Bound states of a waveguide dead end with one lead

· · A · · · ·
· · B C D · ·
· E F G · · ·
· H I J K L M
← N · · O P Q
· · · R S · ·

The lettered columns are 2, 2, 3, 2, 3 and 3 wide, and the rows, from the top, 3, 2, 3, 2, 3 and 2 high. The arrow continues its row or column to infinity. With hard walls, bound the eigenvalues λₙ of −∇² below the continuum.

Bounds are rounded outwards (lower ones down, upper ones up). Gaps and binding energies come from the printed numbers.

The lead is 3 wide, so the continuum's edge is π²/9 = 1.096623. Hersch's method gives each shared border its own number p, and adds p∫ψ² over that border to the energy on one side and −p∫ψ² on the other, which changes nothing in total. Each piece then separates into intervals with these Robin coefficients at their ends (∞ at walls), and λ₁ is at least the lowest piece's level. The table gives each interval's two coefficients and its ground state, with rounded constants and coordinates measured within the piece, and adds up the exact levels, each rounded down.

piece | x ends: ground state | y ends: ground state | level ≥
A | (∞, ∞): sin(πx/2) | (−1.43, ∞): sinh(1.43(3−y)) | 2.467 − 2.044 = 0.423
B | (∞, 0.08): sin(0.833x) | (−0.58, 1.43): sinh(0.514(2−y) + 0.38) | 0.694 − 0.265 = 0.429
C | (−0.08, 1.43): sin(0.368(3−x) + 0.25) | (−0.29, ∞): sin(0.538(2−y)) | 0.135 + 0.289 = 0.424
D | (−1.43, ∞): sinh(1.42(2−x)) | (∞, ∞): sin(πy/2) | −2.018 + 2.467 = 0.449
E | (∞, −0.51): sinh(0.123x) | (0.31, ∞): sin(0.668(3−y)) | −0.016 + 0.446 = 0.430
F | (0.51, 0.01): cos(0.441x − 0.86) | (0.29, 0.58): cos(0.477y − 0.55) | 0.194 + 0.227 = 0.421
G | (−0.01, ∞): sin(0.517(3−x)) | (0.25, 0.29): cos(0.397y − 0.56) | 0.267 + 0.157 = 0.424
H | (∞, −0.19): sin(0.641x) | (0.9, −0.31): sin(0.107y + 0.12) | 0.411 + 0.011 = 0.422
I | (0.19, 0.09): cos(0.363x − 0.48) | (∞, −0.29): sin(0.538y) | 0.131 + 0.289 = 0.420
J | (−0.09, 0.75): sin(0.300(3−x) + 0.38) | (∞, −0.25): sin(0.583y) | 0.089 + 0.339 = 0.428
K | (−0.75, 0.06): cosh(0.804(2−x) + 0.075) | (0.56, ∞): sin(1.03(2−y)) | −0.646 + 1.068 = 0.422
L | (−0.06, 0.31): cos(0.227x + 0.26) | (−0.22, ∞): sin(0.613(2−y)) | 0.051 + 0.375 = 0.426
M | (−0.31, ∞): sin(0.152(3−x)) | (−0.2, ∞): sin(0.632(2−y)) | 0.023 + 0.399 = 0.422
N | (0.82, ∞): sin(1.10(2−x)) | (∞, −0.9): sinh(0.891y) | 1.220 − 0.795 = 0.425
O | (∞, 0.12): sin(0.855x) | (1.06, −0.56): sinh(0.547y + 0.57) | 0.731 − 0.299 = 0.432
P | (−0.12, 0.3): sin(0.142(3−x) + 0.44) | (∞, 0.22): sin(0.635y) | 0.020 + 0.402 = 0.422
Q | (−0.3, ∞): sin(0.181(3−x)) | (∞, 0.2): sin(0.627y) | 0.032 + 0.392 = 0.424
R | (∞, −1.43): sinh(1.43x) | (∞, ∞): sin(πy/2) | −2.044 + 2.467 = 0.423
S | (1.43, ∞): sin(1.22(2−x)) | (∞, −1.06): sinh(1.03y) | 1.483 − 1.052 = 0.431

The lead at N, with p = −0.82, has π²/9 − 0.82² ≥ 0.424. So λ₁ ≥ 0.420.

Cutting off a lead 1.5 widths down with a Robin wall of coefficient κ leaves a tail that costs at least its threshold minus κ². So λₙ is at least the smaller of that and the cut region's n-th level, which finite elements bound by Lehmann–Goerisch. The same functions, with tails that decay at the rate κ, give upper bounds. Binding is the edge minus the upper bound.

n | κ | lower | upper | binding/edge | gap/binding
1 | 0.8041 | 0.449803 | 0.449810 | 59.0% | 0.0011%
2 | 0.7456 | 0.540443 | 0.540444 | 50.7% | 0.00018%
3 | 0.3588 | 0.967817 | 0.967829 | 11.7% | 0.0093%
4 | 0.3452 | 0.977397 | 0.977406 | 10.9% | 0.0075%

Neumann cuts at the arrows' tails leave level 5 at or above 1.172, so exactly four levels lie below the edge. The maps give the trial probabilities in percent (uncertified), with the sign of ψ, or ± where both signs matter.

n = 1, with under 1% in the lead:
 · <1  ·  ·  ·  ·
 ·  4  6 <1  ·  ·
 6 34 33  ·  ·  ·
 2  8  7 <1 <1 <1
<1  ·  · <1 <1 <1
 ·  · <1 <1  ·  ·

n = 2, with under 1% in the lead:
  ·  <1   ·   ·   ·   ·
  ·  <1  <1  <1   ·   ·
 <1  <1  <1   ·   ·   ·
 <1  <1  <1  +3 +20  +7
 <1   ·   ·  +8 +45 +17
  ·   ·  <1  <1   ·   ·

n = 3, with under 1% in the lead:
  ·  <1   ·   ·   ·   ·
  ·  +6 +19  <1   ·   ·
−12 ±15 +22   ·   ·   ·
−10 −14  −1  <1  <1  <1
 −1   ·   ·  <1  <1  <1
  ·   ·  <1  <1   ·   ·

n = 4, with under 1% in the lead:
  ·  <1   ·   ·   ·   ·
  ·  <1  <1  <1   ·   ·
 <1  <1  <1   ·   ·   ·
 <1  <1  −1  −9  ±8 +14
 <1   ·   · −19 ±18 +31
  ·   ·  <1  <1   ·   ·